The magnetization curve of the spin-1 XXZ chain

Each site n ∈ ℤ has a spin Sₙ of length 1 (ħ = 1), and

H = H₀ − h Sᶻ_total, with H₀ = Σₙ [SˣₙSˣₙ₊₁ + SʸₙSʸₙ₊₁ + 1.5 SᶻₙSᶻₙ₊₁].

Bound M, the ground state's Sᶻ per site, for h ≥ 0.

Bounds on energies, M and h are rounded outwards (lower ones down, upper ones up). Widths come from the printed bounds.

Let e(h) be the ground-state energy per site. At h = 1.6, the translates of

K = 0.25 (Sˣ₁Sˣ₂ + Sʸ₁Sʸ₂) + 0.5 (Sˣ₂Sˣ₃ + Sʸ₂Sʸ₃) + 0.25 (Sˣ₃Sˣ₄ + Sʸ₃Sʸ₄) + 0.45 Sᶻ₁Sᶻ₂ + 0.6 Sᶻ₂Sᶻ₃ + 0.45 Sᶻ₃Sᶻ₄ − 0.25 Sᶻ₁ − 0.55 Sᶻ₂ − 0.55 Sᶻ₃ − 0.25 Sᶻ₄

add up to H. The lowest sectors of K begin at −1.400 for total Sᶻ = −1 (16 states), −1.843 for 0 (19), −1.840 for 1 (16) and −1.724 for 2 (10). So e(1.6) ≥ −1.843.

Below, L ≤ e comes in the same way from clusters of up to seven spins, with optimized weights. These are separate certificates, which are not printed, and L(1.6) = −1.775 improves on the bound from K. A matrix-product state with ⟨H₀⟩ ≤ ε and magnetization m (both rounded safely) gives e ≤ U = ε − hm, rounded up. Reversing all spins shows that M ≥ 0 for h > 0. A ground state at h is a trial state at h′, so (h′ − h)M ≤ U(h) − L(h′), and the best h′ on each side gives the last column. A cluster certificate proves M = 1 for h > 5.001.

h | ε | m | U | L | proved M
0 | −1.7365 | 0 | −1.7365 | −1.7449 | within ±0.020
0.4 | −1.7365 | 0 | −1.7365 | −1.747 | 0 to 0.031
0.8 | −1.7365 | 0 | −1.7365 | −1.752 | 0 to 0.049
1.2 | −1.7365 | 0 | −1.7365 | −1.761 | 0 to 0.097
1.6 | −1.7365 | 0 | −1.7365 | −1.775 | 0 to 0.24
2 | −1.3422 | 0.2286 | −1.7994 | −1.829 | 0.06 to 0.34
2.4 | −1.1428 | 0.3194 | −1.9093 | −1.934 | 0.20 to 0.43
2.8 | −0.9103 | 0.4088 | −2.0549 | −2.079 | 0.30 to 0.51
3.2 | −0.6336 | 0.501 | −2.2368 | −2.257 | 0.39 to 0.61
3.6 | −0.3235 | 0.5922 | −2.4554 | −2.477 | 0.49 to 0.68
4 | −0.0048 | 0.6762 | −2.7096 | −2.727 | 0.58 to 0.76
4.4 | 0.3382 | 0.7578 | −2.9961 | −3.011 | 0.67 to 0.84
4.8 | 0.8158 | 0.8613 | −3.3184 | −3.3286 | 0.76 to 0.96
5.2 | 1.5 | 1 | −3.7 | −3.7 | 1

The trial energy −1.7365 exceeds L(1.6) by at most 0.0385, so M ≤ 0.0385/(1.6 − h) below 1.6. For 0 < h ≤ 1.2, this keeps M within 0 to 0.097. The trial state at h = 0 has, averaged over n, ⟨SˣₙSˣₙ₊₁ + SʸₙSʸₙ₊₁⟩ = −0.507 and ⟨SᶻₙSᶻₙ₊₁⟩ = −0.820.

At h = 0.8, the rows 0 and 1.6 give (−1.7449 + 1.7365)/0.8 ≤ M ≤ (−1.7365 + 1.775)/0.8. That interval depends on the cluster as follows. The row S₁…S₄ beats the −1.843 of K on the same cluster, because K has simple weights in place of the optimal ones.

cluster | L(0) | L(1.6) | M(0.8) | width, as a part of saturation | time
S₁S₂ | −2.351 | −2.351 | 0 to 0.77 | 77% | 0.03 s
S₁S₂S₃ | −1.847 | −1.922 | 0 to 0.24 | 24% | 0.05 s
S₁…S₄ | −1.809 | −1.842 | 0 to 0.14 | 14% | 0.06 s
S₁…S₅ | −1.762 | −1.812 | 0 to 0.095 | 9.5% | 0.3 s
S₁…S₆ | −1.755 | −1.784 | 0 to 0.060 | 6.0% | 2 s
up to 7 spins | −1.7449 | −1.775 | 0 to 0.049 | 4.9% | 3 s

The rounded table can't prove an exactly flat plateau, but it limits how wide one can be. A state of magnetization M has ⟨H₀⟩ ≥ L + hM for every row of the first table. To be a ground state it must lie at or below every trial energy, which is possible only between the fields listed here for chosen values of M.

M | ⟨H₀⟩ ≥ | lowest h | highest h
0 | −1.7449 | 0 | (−1.3422 + 1.7449)/0.2286 ≤ 1.77
1/2 | −0.657 | (−0.657 + 0.9103)/(0.5 − 0.4088) ≥ 2.77 | (−0.3235 + 0.657)/(0.5922 − 0.5) ≤ 3.62